15 + 4 + 4 unequal charges on the sphere S² with the Yukawa repulsion exp(−2r)/r

23 classical particles lie on the unit sphere in ℝ³: 15 of kind A with charge q = 1, 4 of kind B with charge q = 2 and 4 of kind C with charge q = 4. A pair at chord distance r has the energy qq′ times exp(−2r)/r. Enclose the lowest total energy E₀.

Bounds are rounded outwards (lower ones down, upper ones up). Unless stated otherwise, gaps come from the printed bounds, and shares of the gap are rounded so that they add up.

Write exp(−2r)/r as f(t), with t = x·y = 1 − r²/2. The zonal polynomials of S² are P₁ = t, P₂ = (3t² − 1)/2, P₃ = (5t³ − 3t)/2, P₄ = (35t⁴ − 30t² + 3)/8, … By the addition theorem, Σ_ij z_i z_j P_k(t_ij) ≥ 0 for any weights z.

First take z = q. Then any h = Σ c_k P_k ≤ f with c₁, c₂, … ≥ 0 gives E₀ ≥ [1521c₀ − 95h(1)]/2, as Σq = 39 and Σq² = 95. That is the Delsarte–Yudin problem for M = 1521/95 ≈ 16.011 equal particles. If their low multipoles vanished, a particle's partners would have Σ t^j = M⟨t^j⟩ − 1, with the uniform average ⟨t^j⟩, that is −1, 4.3368, −1, 2.2021, −1, 1.2872, … The best h of degree m touches f at the nodes t of their Gauss or Radau rule, with weights w, and proves 47.5 Σ w f. The table uses the unrounded t and w.
m | t (w) | f(t) | lower bound
1 | −0.067 (15.01) | 0.03689 | 26.2
2 | −1 (3.69), 0.238 (11.32) | 0.009158, 0.06861 | 38.4
3 | −0.617 (7.27), 0.450 (7.74) | 0.01525, 0.1172 | 48.3
4 | −1 (1.56), −0.374 (7.3), 0.534 (6.15) | 0.009158, 0.02190, 0.1504 | 52.24
5 | −0.823 (3.53), −0.181 (6.22), 0.576 (5.26) | 0.01150, 0.03010, 0.1719 | 53.79
6 | −1 (0.01), −0.822 (3.53), −0.180 (6.21), 0.576 (5.26) | 0.009158, 0.01152, 0.03013, 0.1719 | 53.79

A single h touches f at the same t for all pairs, whatever their charges. Instead give pairs of the kinds a and b their own h_ab = c_ab + Σ G_k[a, b] P_k ≤ f. If the matrices G_k are positive semidefinite, each multipole term T_k = ½ Σ_ij q_i q_j G_k[a_i, a_j] P_k(t_ij) is nonnegative, and E is a constant plus Σ_pairs qq′(f − h_ab) + Σ T_k. A certificate of degree 3, checked in interval arithmetic, is
h_AA = 0.09451 + 0.2017 P₁ + 0.1591 P₂ + 0.0988 P₃
h_AB = 0.09373 + 0.1872 P₁ + 0.1428 P₂ + 0.0789 P₃
h_AC = 0.09007 + 0.1643 P₁ + 0.1165 P₂ + 0.054 P₃
h_BB = 0.09197 + 0.1738 P₁ + 0.1284 P₂ + 0.0632 P₃
h_BC = 0.08721 + 0.1525 P₁ + 0.1047 P₂ + 0.0432 P₃
h_CC = 0.08153 + 0.1339 P₁ + 0.0854 P₂ + 0.0296 P₃
The G_k pass an exact positivity test, with determinants 7.3×10⁻¹⁰, 5.0×10⁻¹⁰, 1.0×10⁻⁹. The constant is qq′c_ab for each pair, less ½q² Σ_k G_k[a, a] for each particle:
E₀ ≥ 105 × 0.09451 + 120 × 0.09373 + 240 × 0.09007 + 24 × 0.09197 + 128 × 0.08721 + 96 × 0.08153 − 7.5 × 0.4596 − 8 × 0.3654 − 32 × 0.2489 = 49.64999.

Semidefinite programs give the best certificates. The middle columns are the dual optimum's nearest shell with at least 0.05 partners, as t (partners), and are uncertified.
degree | A around A | A around B | A around C | B around B | B around C | C around C | lower bound | seconds
1 | 0.006 (14) | −0.02 (15) | −0.071 (15) | −0.047 (3) | −0.099 (4) | −0.152 (3) | 26.4 | 0.07
2 | 0.338 (10.89) | 0.301 (12.31) | 0.231 (10.28) | 0.263 (1.72) | 0.19 (3.02) | 0.111 (2.64) | 38.9 | 0.09
3 | 0.574 (8.08) | 0.528 (6.49) | 0.438 (7.2) | 0.48 (2.27) | 0.385 (2.09) | 0.281 (1.89) | 49.66 | 0.1
5 | 0.747 (4.94) | 0.687 (3.18) | 0.557 (5.21) | 0.62 (2.13) | 0.483 (1.47) | 0.332 (1.65) | 57.28 | 0.3
8 | 0.795 (2.34) | 0.714 (3.94) | 0.62 (6.02) | 0.619 (1) | 0.499 (1.42) | −0.179 (2.53) | 58.990 | 0.3
13 | 0.793 (2) | 0.723 (4.07) | 0.621 (6.6) | 0.64 (1.28) | 0.519 (0.7) | −0.115 (2.36) | 59.075 | 0.7
22 | 0.793 (2.01) | 0.723 (4.02) | 0.621 (6.62) | 0.64 (1.34) | 0.518 (0.68) | −0.116 (2.41) | 59.077 | 1.5

The best of 800 numerical descents (point group C1) has its nearest pairs in these ranges (up to four in a row).
pairs | t (partners) | energy of all such pairs
A around A | 0.81 to 0.72 (2.53), 0.44 to 0.17 (2.67), 0.11 to 0.02 (0.67), −0.08 to −0.26 (3.07) | 11.1932
A around B | 0.75 to 0.7 (3.75), 0.29 to 0.16 (4.25), −0.06 to −0.07 (0.5), −0.17 to −0.43 (3.25) | 12.5271
A around C | 0.65 to 0.56 (5.5), 0.16 to −0.03 (4), −0.18 to −0.2 (0.5), −0.41 to −0.45 (0.75) | 21.9934
B around B | 0.65 (1), −0.15 (0.5), −0.32 (0.5), −0.77 to −0.82 (1) | 2.1187
B around C | 0.56 to 0.54 (1), 0.13 (0.25), 0.02 to −0.04 (1.25), −0.48 (0.25) | 7.8421
C around C | 0.4 (0.5), −0.13 (0.5), −0.2 (0.5), −0.27 (0.5) | 3.5033
So 59.077 ≤ E₀ ≤ 59.178. Relative to the upper bound, the gap is 9.1% with a single h of degree 6, and with matrices 55% at degree 1, 34% at 2, 16% at 3, 3.2% at 5, 0.32% at 8, 0.17% at 13 and 0.17% at 22.

From unrounded values, the last gap comes from f − h on AC pairs (15%), f − h on CC pairs (12%), f − h on AA pairs (9%), f − h on BC pairs (8%) and other terms, each no larger (56% in all). In the degree-22 certificate, the top eigenvectors of G₁, G₂, …, times the charges, weight a C 2.94, 2.51, 1.96, 1.33, 0.64, −0.08, −0.82, −1.58 times as much as an A, against the charge ratio 4.